Order of two Bloch levels at Z in a tetragonal lattice with space group P4₂/nbc

A particle in the infinite continuum has H = −∇² + V, with

V = −1.5 C₁ − 2 C₂
C₁ = cos 2x cos z − cos 2y cos z
C₂ = sin 2x cos y sin 2z − cos x sin 2y sin 2z

The coordinates are the phases bᵢ·r of the cell's reciprocal basis, so ∇² = ∂x² + ∂y² + 0.75∂z², with energies in units of ħ²b₁²/2m. Reciprocal vectors G = (h, j, l) have integer entries, and |G|² = h² + j² + 0.75l².

At Bloch vector k = (0, 0, 1/2), sector A is even under (x, y, z) → (−x, y + π, z) and (x + π, y + π, −z), and odd under (x + π, −y, z). Sector B is even under (x + π, y + π, −z) and (x + π, −y, z), and odd under (−x, y + π, z). Bound their lowest levels, E_A and E_B, and Δ = E_B − E_A.

Bounds are rounded outwards (lower ones down, upper ones up), and each term in a sum's upper bound is rounded up. Percentages and bounds on Δ come from the printed numbers.

Term by term V ≥ −(1.5×2 + 2×2) = −7, and subdividing the cell proves V ≥ v = −3.76.

Sector A has symmetrized waves of kinetic energy 1.1875, 2.1875, 2.6875, …, of which 14 are needed.

function | kinetic energy t | mean square
f₁ = cos x sin(z/2) | 1.1875 | 1/4
f₂ = cos x sin(3z/2) | 2.6875 | 1/4
f₃ = sin x cos y cos(3z/2) | 3.6875 | 1/8
f₄ = cos x cos 2y sin(z/2) | 5.1875 | 1/8
f₅ = sin 2y cos(3z/2) | 5.6875 | 1/4
f₆ = cos x cos 2y sin(3z/2) | 6.6875 | 1/8
f₇ = sin x cos y cos(5z/2) | 6.6875 | 1/8
f₈ = sin 2y cos(5z/2) | 8.6875 | 1/4
f₉ = cos 3x sin(z/2) | 9.1875 | 1/4
f₁₀ = cos 2x sin 2y cos(3z/2) | 9.6875 | 1/8
f₁₁ = cos 3x sin(3z/2) | 10.6875 | 1/4
f₁₂ = sin 3x cos y cos(3z/2) | 11.6875 | 1/8
f₁₃ = cos 2x sin 2y cos(5z/2) | 12.6875 | 1/8
f₁₄ = sin 3x cos y cos(5z/2) | 14.6875 | 1/8

C₁f₁ = −(1/4) f₁ + (1/4) f₂ + (1/2) f₄ − (1/2) f₆ − (1/4) f₉ + (1/4) f₁₁
C₂f₁ = (1/4) f₃ − (1/4) f₅ − (1/4) f₇ + (1/4) f₈ − (1/4) f₁₀ + (1/4) f₁₂ + (1/4) f₁₃ − (1/4) f₁₄
Vf₁ = 0.375 f₁ − 0.375 f₂ − 0.5 f₃ − 0.75 f₄ + 0.5 f₅ + 0.75 f₆ + 0.5 f₇ − 0.5 f₈ + 0.375 f₉ + 0.5 f₁₀ − 0.375 f₁₁ − 0.5 f₁₂ − 0.5 f₁₃ + 0.5 f₁₄

So f₁ has energy θ = 1.1875 + 0.375 = 1.5625, and squared couplings (after normalization) w₂ = 0.375² = 0.140625, w₃ = 0.5²/2 = 0.125, w₄ = 0.75²/2 = 0.28125, w₅ = 0.5² = 0.25, w₆ = 0.75²/2 = 0.28125, w₇ = 0.5²/2 = 0.125, w₈ = 0.5² = 0.25, w₉ = 0.375² = 0.140625, w₁₀ = 0.5²/2 = 0.125, w₁₁ = 0.375² = 0.140625, w₁₂ = 0.5²/2 = 0.125, w₁₃ = 0.5²/2 = 0.125 and w₁₄ = 0.5²/2 = 0.125. Orthogonal to f₁, H ≥ t + v ≥ 2.1875 − 3.76 = −1.5725. By the Schur complement, any E below −1.5725 with Σ w/(t + v − E) ≤ θ − E is a lower bound. At E = −1.58 the sum is 0.140625/0.5075 + 0.125/1.5075 + 0.28125/3.0075 + 0.25/3.5075 + 0.40625/4.5075 + 0.25/6.5075 + 0.140625/7.0075 + 0.125/7.5075 + 0.140625/8.5075 + 0.125/9.5075 + 0.125/10.5075 + 0.125/12.5075 ≤ 0.278 + 0.083 + 0.094 + 0.072 + 0.091 + 0.039 + 0.021 + 0.017 + 0.017 + 0.014 + 0.012 + 0.010 = 0.748, and θ − E = 3.1425, so E_A ≥ −1.58. Temple's inequality gives nothing from f₁, since −1.5725, the bound on the sector's second level, doesn't exceed θ. V averages 0 in f₂, so f₁ + u f₂ has energy (1.5625 − 0.75 u + 2.6875 u²)/(1 + u²), and u = 0.3 gives E_A ≤ 1.45.

Sector B starts at t = 1.1875, 2.1875, 2.6875, …, of which 14 are needed.

function | t | mean square
g₁ = cos y sin(z/2) | 1.1875 | 1/4
g₂ = cos y sin(3z/2) | 2.6875 | 1/4
g₃ = cos x sin y cos(3z/2) | 3.6875 | 1/8
g₄ = cos 2x cos y sin(z/2) | 5.1875 | 1/8
g₅ = sin 2x cos(3z/2) | 5.6875 | 1/4
g₆ = cos 2x cos y sin(3z/2) | 6.6875 | 1/8
g₇ = cos x sin y cos(5z/2) | 6.6875 | 1/8
g₈ = sin 2x cos(5z/2) | 8.6875 | 1/4
g₉ = cos 3y sin(z/2) | 9.1875 | 1/4
g₁₀ = sin 2x cos 2y cos(3z/2) | 9.6875 | 1/8
g₁₁ = cos 3y sin(3z/2) | 10.6875 | 1/4
g₁₂ = cos x sin 3y cos(3z/2) | 11.6875 | 1/8
g₁₃ = sin 2x cos 2y cos(5z/2) | 12.6875 | 1/8
g₁₄ = cos x sin 3y cos(5z/2) | 14.6875 | 1/8

C₁g₁ = (1/4) g₁ − (1/4) g₂ − (1/2) g₄ + (1/2) g₆ + (1/4) g₉ − (1/4) g₁₁
C₂g₁ = −(1/4) g₃ + (1/4) g₅ + (1/4) g₇ − (1/4) g₈ + (1/4) g₁₀ − (1/4) g₁₂ − (1/4) g₁₃ + (1/4) g₁₄
Vg₁ = −0.375 g₁ + 0.375 g₂ + 0.5 g₃ + 0.75 g₄ − 0.5 g₅ − 0.75 g₆ − 0.5 g₇ + 0.5 g₈ − 0.375 g₉ − 0.5 g₁₀ + 0.375 g₁₁ + 0.5 g₁₂ + 0.5 g₁₃ − 0.5 g₁₄

Here θ = 1.1875 − 0.375 = 0.8125, and w₂ = 0.375² = 0.140625, w₃ = 0.5²/2 = 0.125, w₄ = 0.75²/2 = 0.28125, w₅ = 0.5² = 0.25, w₆ = 0.75²/2 = 0.28125, w₇ = 0.5²/2 = 0.125, w₈ = 0.5² = 0.25, w₉ = 0.375² = 0.140625, w₁₀ = 0.5²/2 = 0.125, w₁₁ = 0.375² = 0.140625, w₁₂ = 0.5²/2 = 0.125, w₁₃ = 0.5²/2 = 0.125 and w₁₄ = 0.5²/2 = 0.125. E must stay below 2.1875 − 3.76 = −1.5725. At E = −1.58 the sum is 0.140625/0.5075 + 0.125/1.5075 + 0.28125/3.0075 + 0.25/3.5075 + 0.40625/4.5075 + 0.25/6.5075 + 0.140625/7.0075 + 0.125/7.5075 + 0.140625/8.5075 + 0.125/9.5075 + 0.125/10.5075 + 0.125/12.5075 ≤ 0.278 + 0.083 + 0.094 + 0.072 + 0.091 + 0.039 + 0.021 + 0.017 + 0.017 + 0.014 + 0.012 + 0.010 = 0.748, and θ − E = 2.3925, so E_B ≥ −1.58. Temple fails, as −1.5725 ≤ θ. V averages 0 in g₂, so g₁ + u g₂ has energy (0.8125 + 0.75 u + 2.6875 u²)/(1 + u²), and u = −0.19 gives E_B ≤ 0.75.

So far −3.03 ≤ Δ ≤ 2.33, which leaves the order open. Now let P project on a sector's n functions of least kinetic energy, listed above or not. Ritz's upper bound ignores the rest. Schur's lower bound keeps the couplings to them, but lowers V to −3.76 among them. Aronszajn's lowers W = V + 3.76 ≥ 0 to WP(PWP)⁻¹PW, and also bounds the second level, which Temple's inequality needs.

sector | n | Ritz (upper) | Schur | Aronszajn | Temple | (upper − best lower)/splitting | time
A | 1 | 1.57 | −1.58 | −1.58 | no bound | 446% | 5 ms
A | 3 | 1.45 | −0.36 | −0.19 | no bound | 232% | 5 ms
A | 7 | 1.36 | 0.73 | 0.82 | −23.34 | 76% | 6 ms
A | 18 | 1.145 | 1.062 | 1.067 | 0.266 | 11% | 8 ms
A | 42 | 1.0916 | 1.0870 | 1.0872 | 0.9966 | 0.62% | 14 ms
A | 96 | 1.08801 | 1.08783 | 1.08783 | 1.08190 | 0.025% | 35 ms
A | 216 | 1.08785250 | 1.08785160 | 1.08785160 | 1.08779632 | 0.00013% | 0.1 s
B | 1 | 0.82 | −1.58 | −1.58 | no bound | 340% | 5 ms
B | 3 | 0.74 | −0.56 | −0.33 | no bound | 152% | 5 ms
B | 7 | 0.62 | 0.16 | 0.22 | −7.33 | 57% | 6 ms
B | 18 | 0.437 | 0.358 | 0.363 | −0.983 | 10% | 8 ms
B | 42 | 0.3851 | 0.3811 | 0.3812 | 0.2614 | 0.55% | 14 ms
B | 96 | 0.38194 | 0.38176 | 0.38177 | 0.37312 | 0.024% | 36 ms
B | 216 | 0.38178765 | 0.38178683 | 0.38178683 | 0.38171263 | 0.00012% | 0.1 s

Hence −0.70606567 ≤ Δ ≤ −0.70606395, and B is lower. Among all the levels at this k (uncertified), E_A is shared by bands 9 and 10 and E_B is shared by bands 3 and 4.

First-order perturbation theory gives Δ = −0.75. Second order gives 1.5625 − 0.140625/1.5 − 0.125/2.5 − 0.28125/4 − 0.25/4.5 − 0.40625/5.5 − 0.25/7.5 − 0.140625/8 − 0.125/8.5 − 0.140625/9.5 − 0.125/10.5 − 0.125/11.5 − 0.125/13.5 ≈ 1.1066 for A, which is provably too high, by about 2.7% of |Δ|. For B it gives 0.8125 − 0.140625/1.5 − 0.125/2.5 − 0.28125/4 − 0.25/4.5 − 0.40625/5.5 − 0.25/7.5 − 0.140625/8 − 0.125/8.5 − 0.140625/9.5 − 0.125/10.5 − 0.125/11.5 − 0.125/13.5 ≈ 0.3566, which is provably too low, by about 3.6% of |Δ|.

Against E_B ≈ 0.382, at n = 7 the Ritz value, 0.613, is 0.231 too high and the Schur bound, 0.162, is 0.220 too low. The omitted part of the state has mean kinetic energy 7.8 and mean potential −0.7 (uncertified), where the bound assumes −3.76. Giving every omitted function the least of their kinetic energies, 5.6875, makes the Schur bound −0.205, which multiplies its error by 2.7. Using the floor −7 instead makes the Schur bound −1.498, which multiplies its error by 8.5.